Moment hierarchy for the spin-5/2 Heisenberg model on a modulated square lattice, J = (1, 0.5)

Spins 5/2 sit on an infinite square lattice with a periodic pattern of couplings. Its 2D cell has four sites (A1, A2, B, C), and B(−1,0) is B shifted by (−1,0) cells. Each cell's eight bonds form two symmetry classes:
class 1, J₁ = 1: A1–B, A1–B(−1,0), A2–B, A2–B(−1,0) (making one-dimensional strands)
class 2, J₂ = 0.5: A1–C(0,−1), A1–C(−1,−1), A2–C, A2–C(−1,0) (making one-dimensional strands)
H = Σ J Sᵢ·Sⱼ counts each bond once, with ħ = 1. Bound the ground-state energy per site, e.

Bounds and proved ranges are rounded outwards (lower ends down, upper ends up), and a tiny safety margin can shift even round values. Gaps and percentages come from the printed numbers.

Let c₁, c₂ be the means of ⟨S·S⟩ over each class. Then e = c₁ + 0.5 c₂. Squares give a first bound. Their four-spin terms cancel by S×S = iS, and an unbonded pair is given its extreme S·S.
Let S be A1's spin, and L₁ the sum over B, B(−1,0) and L₂ the sum over C(0,−1), C(−1,−1). For U = −11S − 2.5 L₁ − 2.5 L₂ + iS×(L₁ + L₂) and V = 27.5 + S·(L₁ + L₂),
  0 ≤ U†·U + V² = 1815 + 126S·L₁ + 126S·L₂ + 15L₁² + 30L₁·L₂ + 15L₂².
On average S·L₁ = 2c₁, S·L₂ = 2c₂, L₁² ≤ 30, L₁·L₂ ≤ 25 and L₂² ≤ 30, so 252c₁ + 252c₂ ≥ −3465.
Let S be B's spin, and L₁ the sum over A1, A1(1,0), A2, A2(1,0). For U = −11S − 2.5 L₁ + iS×L₁ and V = 27.5 + S·L₁,
  0 ≤ U†·U + V² = 1815 + 126S·L₁ + 15L₁².
On average S·L₁ = 4c₁ and L₁² ≤ 110, so 504c₁ ≥ −3465.
Multiplying by 0.001984 and 9921/10000000 and adding gives e ≥ −10.31219 + R, with the remainder R = 0.00002 c₁ + 0.00004 c₂ (rounded away from zero). Since c₁ ≥ −35/4 and c₂ ≥ −35/4, R ≥ −0.00053. So e ≥ −10.3128.

Any state bounds e from above. These repeat a unit along the given cell vectors, perhaps with commuting or disjoint gates on top, so that interval arithmetic can evaluate them on the infinite lattice.
optimized unit | repeated by | e ≤
four unentangled spins | (1,0) (0,1) | −9.375 + 10⁻⁶
four spins with 8 commuting gates exp(−iθSᶻSᶻ), one a bond, in local axes | (1,0) (0,1) | −9.8696
four 6-site clusters | (3,0) (0,2) | −9.7072
two 6-site clusters joined by six 2-site gates | (3,0) (0,1) | −9.8671

The matrix ⟨P†Q⟩ over any list of operators is positive semidefinite in every state. A ground state averaged over symmetries keeps its energy, so entries can be equated under translations and 4 point operations, and many vanish or coincide by spin symmetries and time reversal. Optimizing over the remaining entries, or moments, is a semidefinite program, whose dual certificate is verified in interval arithmetic. Lists are centred on A1, B and C, with 1 included, and reach is the sum of an operator's sites' distances from the centre, in bonds. For example, with A1, B, C(0,−1) as sites 0 to 2, the matrix's real part, summed over components, includes
P \ Q | S₀ | S₁ | S₂ | iS₀×S₁ | iS₀×S₂
S₀ | 35/4 | c₁ | c₂ | −c₁ | −c₂
S₁ | c₁ | 35/4 | ⟨S₁·S₂⟩ | c₁ | 0
S₂ | c₂ | ⟨S₁·S₂⟩ | 35/4 | 0 | c₂
iS₀×S₁ | −c₁ | c₁ | 0 | 1225/16 − c₁ − ⟨(S₀·S₁)²⟩ | (35/4)⟨S₁·S₂⟩ − Re⟨(S₀·S₁)(S₀·S₂)⟩
iS₀×S₂ | −c₂ | 0 | c₂ | (35/4)⟨S₁·S₂⟩ − Re⟨(S₀·S₁)(S₀·S₂)⟩ | 1225/16 − c₂ − ⟨(S₀·S₂)²⟩

rung | operators added (how many at each centre) | moments | e ≥ | relative gap to −9.8696 | uncertified c₁, c₂ | seconds
1 | Sᵢ to reach 1 (5+5+5) | 11 | −13.1251 | 33% | −8.75, −8.75 | <0.1
2 | Sᵢ to reach 3 (25+25+25) | 63 | −13.1251 | 33% | −8.75, −8.75 | <0.1
3 | Sᵢ·Sⱼ on bonds to reach 5 (36+36+36) | 209 | −13.1251 | 33% | −8.75, −8.75 | <0.1
4 | Sᵢ×Sⱼ on bonds to reach 5 (36+36+36) | 474 | −10.1220 | 2.6% | −6.79, −6.66 | 0.4
5 | rank-2 SᵢSⱼ on bonds to reach 5 (36+36+36) | 474 | −10.1205 | 2.5% | −6.79, −6.66 | 0.5
6 | products of spins two steps apart to reach 2 (42+42+42) | 1175 | −10.0689 | 2.0% | −6.75, −6.63 | 2
7 | three-spin products to reach 2 (24+24+24) | 1291 | −10.0610 | 1.9% | −6.75, −6.62 | 2
8 | Sᵢ to reach 5 (61+61+61); Sᵢ·Sⱼ on bonds to reach 7 (64+64+64); Sᵢ×Sⱼ on bonds to reach 9 (100+100+100); rank-2 SᵢSⱼ on bonds to reach 7 (64+64+64); three-spin products to reach 3 (72+72+72) | 4389 | −10.0270 | 1.6% | −6.74, −6.58 | 47
Rank 2 is the symmetric traceless part of the tensor product, and pairs two steps apart get all three products. Three-spin products live on connected triples, as Sᵢ(Sⱼ·Sₖ) and Sᵢ·(Sⱼ×Sₖ). The levels of a three-arm star require 2c₁ + c₂ ≥ −21.25, but rungs 1, 2 and 3 have −26.25, −26.25 and −26.25. Rung 4 has −20.24.

Starting from rung 7's −10.0610, each group of operators is either dropped or extended by one shell, and the extensions' gains were used to choose rung 8:
operators | e ≥ if dropped | next reach (how many) | moments | e ≥ if extended
Sᵢ | −10.1506 | 4 (41+41+41) | 1626 | −10.0564
Sᵢ·Sⱼ on bonds | −10.0744 | 7 (64+64+64) | 1556 | −10.0609
Sᵢ×Sⱼ on bonds | −10.1400 | 7 (64+64+64) | 1821 | −10.0511
rank-2 SᵢSⱼ on bonds | −10.0610 | 7 (64+64+64) | 2086 | −10.0610
products of spins two steps apart | −10.0755 | 4 (138+138+138) | 2437 | −10.0556
three-spin products | −10.0689 | 3 (72+72+72) | 2062 | −10.0540
Dropping Sᵢ costs most, 0.0896 or 47% of that rung's gap. Of the extensions that were run, that of Sᵢ×Sⱼ on bonds gains most, 0.0099 or 5.2% of that rung's gap.

Rung 8 raises the −10.3128 worked out above to −10.0270, with a separate certificate that isn't printed. So −10.0270 ≤ e ≤ −9.8696, which is 0.4946 to 0.6520 below the unentangled state's −9.375. Quantum Monte Carlo on 880 sites at temperature 1/20 gives an uncertified −9.9983 ± 0.0017, 18% of the way from the lower bound to the upper. Minimizing and maximizing a mean under rung 7 and e ≤ −9.8696 bounds it too.
symmetry-averaged mean | rung 8, uncertified | best trial state | proved range
c₁ | −6.737 | −6.619 | −6.817 to −6.471
c₂ | −6.581 | −6.501 | −6.796 to −6.107
S·S on A1–A2 (2 steps) | 6.120 | not run | ≥ 5.169
S·S on A1–A1(1,0) (2 steps) | 6.016 | not run | 5.322 to 6.246
S·S on A1–C (3 steps) | −5.978 | not run | −6.651 to −4.536
S·S on A1–B(1,0) (3 steps) | −5.765 | not run | −6.551 to −4.351
S·S on A1–A1(0,1) (4 steps) | 5.713 | not run | not run

At other values of J₂, rung 7 and a state with commuting gates, its repeating unit and angles chosen afresh for each row, give these bounds, beside the rung's uncertified means:
J₂ | e ≥ | e ≤ | relative gap | c₁ | c₂ | S·S on A1–A2
−0.1 | −7.4062 | −7.2911 | 1.6% | −6.81 | 5.97 | 6.25
0.1 | −7.4460 | −7.3007 | 2.0% | −6.81 | −6.39 | 6.24
0.3 | −8.7428 | −8.5751 | 2.0% | −6.78 | −6.55 | 6.18
0.7 | −11.3898 | −11.1737 | 1.9% | −6.73 | −6.66 | 6.08
0.9 | −12.7250 | −12.4837 | 1.9% | −6.71 | −6.69 | 6.05
1.3 | −15.4068 | −15.1147 | 1.9% | −6.67 | −6.72 | 5.99